Beyond T2 with three-electron density matrices: ClPO with P–Cl at 3 Å, (8e, 7o)

The model geometry is Cs, with these bond lengths in Å: P–O 1.48; P–Cl 2.08. Angle: Cl–P–O 110°. From there P–Cl is set to 3 Å, the pieces moving rigidly. H is the Coulomb Hamiltonian of 8 electrons in the 7 natural orbitals of a ¹A′ CASSCF/def2-SVP solution, with 16 inner orbitals (13 a′, 3 a″) kept full. This finite model is defined by its integrals in double precision, and its lower bounds say nothing about the continuum.

Orbitals (Cs labels; main atomic weights):
1 (a′): on P; P 3s 76%, P 3p 14%
2 (a′): σ(P–O); O 2p 70%, P 3p 25%
3 (a′): in-plane π(P–O); O 2p 81%, P 3p 13%
4 (a″): π(P–O); O 2p 72%, P 3p 26%
5 (a″): π*(P–O); P 3p 63%, O 2p 25%, non-valence 11%
6 (a′): mixed; P 3p 49%, O 2p 16%, non-valence 23%
7 (a′): σ*(P–O); P 3p 46%, O 2p 16%, non-valence 19%

The determinant Φ with occupations |2222000⟩ lies at −874.7076 hartree. E is H's lowest singlet eigenvalue, in millihartree (mEh) from there, and −E will be called the correlation energy. How much of the gap that the two-electron conditions leave do the four three-electron conditions close, and which of them matter?

Energy bounds are rounded outwards (lower ones down, upper ones up). The gaps and percentages that follow come from the printed numbers, except the last sentence's shares, which are rounded to add up to 100%.

⟨H⟩ is linear in the one- and two-electron density matrices (the moments), so its minimum under conditions that every state obeys is a lower bound, here certified in interval arithmetic. The minimizing moments are called the optimum. With annihilators a, occupations n = a†a and their total N, ⟨B†B⟩ ≥ 0 for any linear combination B of monomials aa (D), a†a† (Q) or a†a (G). For aaa (T1) or a†aa (T2), the three-electron terms cancel in ⟨B†B + BB†⟩ ≥ 0. The moments are spin-invariant, and obey the sum rules ⟨X(N − 8)⟩ = ⟨XS_z⟩ = 0 for X = 1 or a†a.

Full CI (260 ¹A′ functions) gives a state Ψ with the leading weights |2222000⟩ 0.932, |2220200⟩ 0.016, |2211110⟩ 0.016, |2121101⟩ 0.0092, |2202020⟩ 0.0089, |2112011⟩ 0.0078. Ψ proves E ≤ −136.0533 and is numerically exact, so a lower bound's gap to that is its own slack. With two-electron moments alone:
conditions | E ≥ | gap | gap over −E | seconds
DQG | −142.90 | 6.8467 | 5.0% | 0.2
DQG+T1 | −140.45 | 4.3967 | 3.2% | 0.3
DQG+T1+T2 | −136.819 | 0.7657 | 0.56% | 3.0

T1 and T2 each ask only that a sum of two squares be positive. With three-electron moments as further unknowns, each square can be held positive alone: ⟨B†B⟩ ≥ 0 for B of type aaa (D3) and a†a†a† (Q3), which add up to T1, and a†aa (E3) and a†a†a (F3), which add up to T2. The sum rules, now also with X = a†a†aa, tie the 56 electron triples to the 28 pairs. The unknowns grow from 365 to 3,903, and the new conditions are matrices of these sizes, by spatial symmetry.
operators | a′ | a″
D3, Q3, spin 1/2 | 60 | 52
D3, Q3, spin 3/2 | 15 | 20
E3, F3, spin 1/2 | 185 | 158
E3, F3, spin 3/2 | 75 | 72

Each line below adds some of them to DQG+T1+T2. An eigenvalue is the least value of a condition's mean square over B with coefficients of norm 1, and the last column has those below −10⁻⁵ of the conditions left out, at the optimum found. That optimum is uncertified. Its three-electron moments do not enter ⟨H⟩ and need not be unique, so one violated inequality can sometimes be mended at no cost, even where the whole condition cannot.
added | E ≥ | gap over −E | share of the DQG+T1+T2 gap closed | seconds | eigenvalues
D3 and Q3 | −136.819 | 0.56% | 0% | 58 | E3 −0.0054, F3 −0.0062
E3 | −136.2036 | 0.11% | 80% | 56 | Q3 −0.00050, F3 −0.00072
F3 | −136.1087 | 0.041% | 93% | 55 | D3 −0.00005, E3 −0.00019
E3 and F3 | −136.0867 | 0.025% | 96% | 66 | –
all four | −136.0862 | 0.024% | 96% | 73 | –

With D3 and Q3, the optimum violates F3, for example on orbitals 1 [on P], 5 [π*(P–O)] and 6 [mixed]. Take B₁ = a†₅↑a†₆↑a₁↓, B₂ = a†₁↑a†₆↑a₅↓ and B₃ = a†₁↑a†₅↑a₆↓.
rounded mean of | Ψ | optimum
B₁†B₁ = n₁↓(1−n₅↑)(1−n₆↑) = n₁↓ − n₁↓n₅↑ − n₁↓n₆↑ + n₁↓n₅↑n₆↑ | 0.9476 | 0.9464
B₂†B₂ = (1−n₁↑)n₅↓(1−n₆↑) | 0.0012 | 0.0009
B₃†B₃ = (1−n₁↑)(1−n₅↑)n₆↓ | 0.0005 | 0.0001
B₁†B₂ = −(1−n₆↑)a†₁↑a†₁↓a₅↓a₅↑ | 0.0331 | 0.0333
B₁†B₃ = (1−n₅↑)a†₁↑a†₁↓a₆↓a₆↑ | −0.0200 | −0.0204
B₂†B₃ = −(1−n₁↑)a†₅↑a†₅↓a₆↓a₆↑ | −0.0007 | 0.0000
For B = B₁ − 12B₂ + 12B₃, the last column gives ⟨B†B⟩ = 0.9464 + 144×0.0009 + 144×0.0001 − 24×0.0333 − 24×0.0204 − 288×0.0000 = −0.1984, against 0.1196 in Ψ. T2 lets this pass, because the optimum's ⟨BB†⟩ is about 7.0, which makes up for it. Imposing this 3×3 block alone gains next to nothing.

With E3, the optimum violates F3, for example on orbitals 1 [on P], 2 [σ(P–O)] and 3 [in-plane π(P–O)]. Take B₁ = a†₂↑a†₃↑a₃↓ and B₂ = a†₁↑a†₃↑a₃↓.
rounded mean of | Ψ | optimum
B₁†B₁ = (1−n₂↑)(1−n₃↑)n₃↓ = n₃↓ − n₂↑n₃↓ − n₃↑n₃↓ + n₂↑n₃↑n₃↓ | 0.00147 | 0.00153
B₂†B₂ = (1−n₁↑)(1−n₃↑)n₃↓ | 0.00007 | −0.00001
B₁†B₂ = −(1−n₃↑)n₃↓a†₁↑a₂↑ | −0.00023 | −0.00024
The last column's −0.00001 for B₂ is already impossible, and the cross term makes it worse. For B = B₁ + 4B₂, ⟨B†B⟩ = 0.00153 − 16×0.00001 − 8×0.00024 = −0.00055, against 0.00075 in Ψ. T2 lets this pass, because the optimum's ⟨BB†⟩ is about 0.21, which makes up for it. Imposing this 2×2 block alone gains next to nothing.

The optima can be compared with Ψ. In this selection, n with no arrow counts both spins, and S is an orbital's spin.
rounded mean of | Ψ | all four | DQG+T1+T2 | DQG
n₁ | 1.995 | 1.995 | 1.995 | 1.992
n₂ | 1.972 | 1.972 | 1.971 | 1.969
n₃ | 1.953 | 1.953 | 1.952 | 1.949
n₄ | 1.938 | 1.938 | 1.937 | 1.932
n₅ | 0.064 | 0.064 | 0.065 | 0.074
n₆ | 0.047 | 0.047 | 0.048 | 0.052
n₇ | 0.030 | 0.030 | 0.030 | 0.032
a†₅↑a†₅↓a₄↓a₄↑ | −0.127 | −0.127 | −0.127 | −0.136
a†₆↑a†₆↓a₃↓a₃↑ | −0.097 | −0.097 | −0.099 | −0.104
a†₇↑a†₇↓a₂↓a₂↑ | −0.066 | −0.066 | −0.067 | −0.074
S₄·S₅ | −0.017 | −0.017 | −0.016 | −0.016
S₃·S₆ | −0.016 | −0.016 | −0.016 | −0.016

So −136.0862 ≤ E ≤ −136.0533. The three-electron conditions divide the gap by about 0.7657/0.0329 = 23, for 24 times the run time. What is left is the sum of the certificate's squares in Ψ. In the one found, before rounding, F3 holds 71%, E3 holds 26% and Q3 holds 3%.